Stretching zero-point energy of (Z)-1-chloropropene

Consider the 8 bonds of (Z)-1-chloropropene (SMILES C/C=C\Cl), leaving out all other motion: 1 is C–Cl (1.748 Å, a = 1.73 Å⁻¹); 2 is C–C (1.336 Å, a = 1.85 Å⁻¹); 3 is C–C (1.496 Å, a = 1.75 Å⁻¹); 4 is C–H (1.092 Å, a = 1.93 Å⁻¹); 5 is C–H (1.097 Å, a = 1.93 Å⁻¹); 6 is C–H (1.098 Å, a = 1.92 Å⁻¹); 7 and 8 are C–H (1.104 Å, a = 1.95 Å⁻¹). With Δrᵢ a bond's extension and aᵢ its Morse parameter, let xᵢ = aᵢΔrᵢ ∈ ℝ, pᵢ = −i∂/∂xᵢ and yᵢ = 1 − exp(−xᵢ). Wilson's kinetic matrix and B3LYP/def2-SVP force constants, rounded and without couplings under 0.4%, give symmetric matrices g and f. In cm⁻¹, H = p·gp + y·fy, with

p·gp = 5.65p₁² + 9.62p₂² + 8.6p₃² + 67.5(p₄² + p₅²) + 66.8p₆² + 68.9(p₇² + p₈²) − 5.1p₁p₂ − 3.6p₁p₄ − 5.6p₂p₃ − 5.5p₂p₄ − 4.3(p₂p₅ + p₃p₅) − 3.5p₃p₆ − 3.4(p₃p₇ + p₃p₈) − 3.3(p₆p₇ + p₆p₈) − 3p₇p₈,
y·fy = 30800y₁² + 72300y₂² + 40700y₃² + 38300y₄² + 36900(y₅² + y₆²) + 34400(y₇² + y₈²) + 7300y₁y₂ + 300y₁y₃ + 1200y₁y₄ − 310y₁y₅ + 4500y₂y₃ + 600y₂y₄ + 860y₂y₅ − 690y₂y₆ + 1100y₃y₅ + 840y₃y₆ + 1600(y₃y₇ + y₃y₈) + 530y₇y₈.

Bound its lowest eigenvalue E. All claims are about this model, not about experiment.

Bounds, including any figure marked "at least", are rounded outwards (lower ones down, upper ones up); within lower bounds, ε and d·η/2 are rounded up, and the bonds' energies down. The percentages below come from the printed numbers.

Uncoupled, each bond would be a Morse oscillator with energy √(gᵢᵢfᵢᵢ) − gᵢᵢ/4, in all 415.745 + 831.577 + 589.475 + 1590.996 + 1561.336 + 1553.306 + 2·1522.307 = 9587.049. Since |2gᵢⱼpᵢpⱼ| ≤ ε(gᵢᵢpᵢ² + gⱼⱼpⱼ²) for ε = |gᵢⱼ|/√(gᵢᵢgⱼⱼ), and likewise for f, paying for the cross terms leaves the shares (0.561, 0.153, 0.388, 0.799, 0.825, 0.876, 0.883, 0.883) of the gᵢᵢ and (0.894, 0.858, 0.883, 0.976, 0.971, 0.982, 0.97, 0.97) of the fᵢᵢ. So E ≥ 294.63 + 301.79 + 345.45 + 1406.39 + 1398.62 + 1441.53 + 2·1409.59 = 8007.59, and with one quantum in bond 1 the next level is at least 8592.1.

Completing a square with any vector field F(x) gives p·gp ≥ div F − F·g⁻¹F. Take F = N(y − η) for a matrix N with diagonal d, so that div F = Σdᵢ(1 − yᵢ), and put η = f⁻¹d/2. What remains is a quadratic form, and

E ≥ tr N − d·η/2 whenever f − Nᵀg⁻¹N ⪰ 0.

For N = diag(264.7, 477.2, 349.5, 1478.3, 1456.3, 1481.6, 1468, 1468) that matrix has the pivots 16200, 39500, 23000, 3300, 2780, 3100, 1760, 8.55, and E ≥ 8443.6 − 76.07. The choice N = √(gf) makes the matrix vanish. Its trace is half the sum of the harmonic frequencies 753.3, 1088.7, 1700.5, 3029.0, 3100.4, 3159.1, 3166.4, 3221.4, which before their rounding is at least 9609.42. It has d = (396.71, 811.13, 572.15, 1606.06, 1576.60, 1569.32, 1538.73, 1538.73) and η = (0.00552, 0.00505, 0.00536, 0.0208, 0.0212, 0.0213, 0.0221, 0.0221), whose unrounded values give d·η/2 ≤ 88.80.

From above, take the product of exp(−bᵢ(1 − mᵢ)xᵢ + bᵢyᵢ), with b = (73.83, 86.69, 68.79, 23.82, 23.38, 23.5, 22.34, 22.34) and means ⟨y⟩ = m = (0.00583, 0.00519, 0.00559, 0.0209, 0.0213, 0.0213, 0.0221, 0.0221). Its energy is 4749.09 (kinetic) + 4750.05 (variances) + 89.52 (m·fm). Ritz's method multiplies it by polynomials in y. Each distance below is to the best opposite bound, 9520.62 or 9520.83, relative to the anharmonic correction 88.80.

method | bound | distance | time
N diagonal | ≥ 8367.53 | 1300% | 50 ms
N on bonds that meet (32 entries) | ≥ 9490.9 | 34% | 80 ms
N full (64 entries) | ≥ 9520.62 | 0.24% | 30 ms
degree 0 (1 function) | ≤ 9588.7 | 77% | 50 ms
degree 2 (45 functions) | ≤ 9524.7 | 4.6% | 70 ms
degree 4 (495 functions) | ≤ 9521.05 | 0.48% | 100 ms
degree 6 (3003 functions) | ≤ 9520.83 | 0.24% | 300 ms

Temple's inequality cannot start, since 8592.1 is 929 below the trial energy. So 9520.62 ≤ E ≤ 9520.83 for (Z)-1-chloropropene, and the uncoupled value is too high by at least 66.

Forcing some entries of N to zero, and maximizing its trace again, shows what the 5 kinds of pair with the largest |NᵢⱼNⱼᵢ| are worth; the loss is the fall in the lower bound. Couplings are relative to the geometric mean of the diagonal, and the correlation of the y's is the Ritz state's.

pairs | bonds | in g | in f | correlation | loss
(2,3) | C–C, C–C | −0.308 | 0.041 | −0.180 | 190
(1,2) | C–Cl, C–C | −0.346 | 0.077 | −0.210 | 170
(2,4) | C–C, C–H | −0.108 | 0.006 | −0.054 | 98
(2,5) | C–C, C–H | −0.084 | 0.008 | −0.046 | 66
(3,5) | C–C, C–H | −0.089 | 0.014 | −0.049 | 67

For other masses, recalculate the full N, and the Ritz value at degree 6 with b and m adapted to the new g. A deuteron on bond 4 makes g₄₄ = 36.37 and 9095.92 ≤ E ≤ 9096.15. A deuteron on bond 5 makes g₅₅ = 36.37 and 9104.86 ≤ E ≤ 9105.09. A deuteron on bond 6 makes g₆₆ = 35.99 and 9109.42 ≤ E ≤ 9109.64. A deuteron on bond 7 makes g₇₇ = 37.12 and 9117.66 ≤ E ≤ 9117.87. In this model deuterium therefore prefers bond 4 (C–H), by at least 8.7 cm⁻¹.

Gaps and ratios use the printed bounds unless stated. Intermediate decimals and uncertified values are each rounded from full precision. The final lower bound is that of the full N, kept to eight decimals.